A local average in the hard-core lattice gas on a two-dimensional net with coordination 4

The infinite net has sites A, B, C and D in each cell (x,y). The bonds are A–B, A–C, A–C(0,−1), A–D(0,−1), B–C, B–D(1,0), B–D(1,−1), C–D and their translates, where a bare letter means cell 0. Each site holds n = 0 or 1 particles. The Boltzmann weight has a factor (1 − nᵢnⱼ) for each bond. Bound ⟨nᵢ⟩ on site C, averaged over the lattice's symmetries, in any periodic Gibbs state.

Bounds are rounded outwards (lower ones down, upper ones up), and the gaps between them come from the printed numbers.

Averaging over lattice symmetries keeps a state Gibbs. In a Gibbs state any finite set of free sites has Boltzmann probabilities given its boundary (the Dobrushin–Lanford–Ruelle equations), but the boundary's distribution is unknown. So any quantity's average lies between its least and greatest conditional mean, and terms that average to zero by symmetry may be added to it first. The tables give these conditional means, with one boundary state for each distinct row of means, and in each ⟨X⟩ is the wanted average. Boundary states that break an exclusion, or leave the free sites no allowed state, cannot occur and are left out.

Let site 0 = A be free, with the boundary 1 = B, 2 = C, 3 = C(0,−1), 4 = D(0,−1). Take X = n₀ and Y = (n₂ + n₃)/2. By symmetry ⟨X⟩ = ⟨Y⟩.
boundary | odds 0:1 | X | Y | X − (X − Y) | X − (1/3)(X − Y)
0000 | 1:1 | 1/2 | 0 | 0 | 1/3
0001 | 1:0 | 0 | 0 | 0 | 0
0010 | 1:0 | 0 | 1/2 | 0.500 | 0.167
0110 | 1:0 | 0 | 1 | 1.000 | 1/3
X − (X − Y) is least at 0000 and 0001, so ⟨X⟩ ≥ 0. X − (1/3)(X − Y) is greatest at 0000 and 0110, so ⟨X⟩ ≤ 1/3.

Let sites 0 = C(0,−1) and 1 = A be free, with the boundary 2 = A(0,−1), 3 = B(0,−1), 4 = D(0,−1), 5 = B, 6 = C. Take X = (n₀ + n₁)/2 and Y = (n₂ + n₆)/2. By symmetry ⟨X⟩ = ⟨Y⟩.
boundary | odds 00:01:10 | X | Y | X − (X − Y) | X − (1/7)(X − Y)
00000 | 1:1:1 | 1/3 | 0 | 0 | 2/7
00001 | 1:0:1 | 1/4 | 1/2 | 0.500 | 2/7
00010 | 1:0:1 | 1/4 | 0 | 0 | 0.214
00100 | 1:0:0 | 0 | 0 | 0 | 0
00101 | 1:0:0 | 0 | 1/2 | 0.500 | 0.071
10001 | 1:0:0 | 0 | 1 | 1.000 | 0.143
X − (X − Y) is least at 00000, 00010 and 00100, so ⟨X⟩ ≥ 0. X − (1/7)(X − Y) is greatest at 00000 and 00001, so ⟨X⟩ ≤ 2/7.

Let sites 0 = A, 1 = B and 2 = C be free, with the boundary 3 = C(0,−1), 4 = D(0,−1), 5 = D(1,0), 6 = D(1,−1), 7 = A(0,1), 8 = D. Take X = (n₀ + n₂)/2, Y = (n₄ + n₈)/2, V = (n₅ + n₆)/2 and W = (n₃ + n₇)/2. By symmetry ⟨Y⟩ = ⟨V⟩ and ⟨X⟩ = ⟨W⟩.
boundary | odds 000:001:010:100 | X | Y | V | W | X − (X − W) | X + (1/7)(Y − V) − (1/7)(X − W)
000000 | 1:1:1:1 | 1/4 | 0 | 0 | 0 | 0 | 3/14
000001 | 1:0:1:1 | 1/6 | 1/2 | 0 | 0 | 0 | 3/14
000010 | 1:0:1:1 | 1/6 | 0 | 0 | 1/2 | 0.500 | 3/14
000100 | 1:1:0:1 | 1/3 | 0 | 1/2 | 0 | 0 | 3/14
000101 | 1:0:0:1 | 1/4 | 1/2 | 1/2 | 0 | 0 | 3/14
000110 | 1:0:0:1 | 1/4 | 0 | 1/2 | 1/2 | 0.500 | 3/14
001100 | 1:1:0:1 | 1/3 | 0 | 1 | 0 | 0 | 0.143
001101 | 1:0:0:1 | 1/4 | 1/2 | 1 | 0 | 0 | 0.143
001110 | 1:0:0:1 | 1/4 | 0 | 1 | 1/2 | 0.500 | 0.143
010001 | 1:0:1:0 | 0 | 1 | 0 | 0 | 0 | 0.143
010010 | 1:0:1:0 | 0 | 1/2 | 0 | 1/2 | 0.500 | 0.143
010101 | 1:0:0:0 | 0 | 1 | 1/2 | 0 | 0 | 0.071
010110 | 1:0:0:0 | 0 | 1/2 | 1/2 | 1/2 | 0.500 | 0.071
011101 | 1:0:0:0 | 0 | 1 | 1 | 0 | 0 | 0
011110 | 1:0:0:0 | 0 | 1/2 | 1 | 1/2 | 0.500 | 0
100010 | 1:0:1:0 | 0 | 0 | 0 | 1 | 1.000 | 0.143
100110 | 1:0:0:0 | 0 | 0 | 1/2 | 1 | 1.000 | 0.071
101110 | 1:0:0:0 | 0 | 0 | 1 | 1 | 1.000 | 0
X − (X − W) is least at 000000, 000001 and seven other rows, so ⟨X⟩ ≥ 0. X + (1/7)(Y − V) − (1/7)(X − W) is greatest at 000000, 000001 and four other rows, so ⟨X⟩ ≤ 3/14.

Using every such identity gives a linear program for the boundary states' probabilities. Each row below adds one set of free sites, which replaces any that it contains. Gaps are relative to |⟨nᵢ⟩|, which is 0.195 at the last row's midpoint.
region added | unknowns | ⟨nᵢ⟩ ≥ | ⟨nᵢ⟩ ≤ | gap | time
each single site | 13 | 0.083 | 0.301 | 112% | 0.01 s
C(0,−1), A | 19 | 0.083 | 0.245 | 83% | 0.01 s
A, B | 36 | 0.166 | 0.215 | 25% | 0.02 s
D(1,−1), B | 57 | 0.166 | 0.215 | 25% | 0.04 s
A, C, A(0,1) | 66 | 0.182 | 0.211 | 15% | 0.04 s
A, B, C | 63 | 0.184 | 0.207 | 12% | 0.03 s
B(0,−1), C(0,−1), A, B | 103 | 0.187 | 0.201 | 7.2% | 0.05 s
A, B, C, A(0,1), B(0,1) | 117 | 0.1903 | 0.1993 | 4.6% | 0.05 s
A, B, C, A(0,1), B(0,1), C(0,1) | 105 | 0.1910 | 0.1969 | 3.0% | 0.04 s
B(0,−1), C(0,−1), A, B, C, A(0,1), B(0,1) | 241 | 0.1926 | 0.1965 | 2.0% | 0.1 s

In row 10, the range is [0.0000, 0.3334] from one region and its own symmetries alone, [0.1632, 0.2074] with identities between single sites and [0.1919, 0.1972] with those between pairs. With an added weight w^(nᵢ) for each site, row 10 gives [0.1819, 0.1852] at w = 4/5, [0.1863, 0.1898] at w = 7/8, [0.1986, 0.2029] at w = 8/7 and [0.2024, 0.2070] at w = 5/4.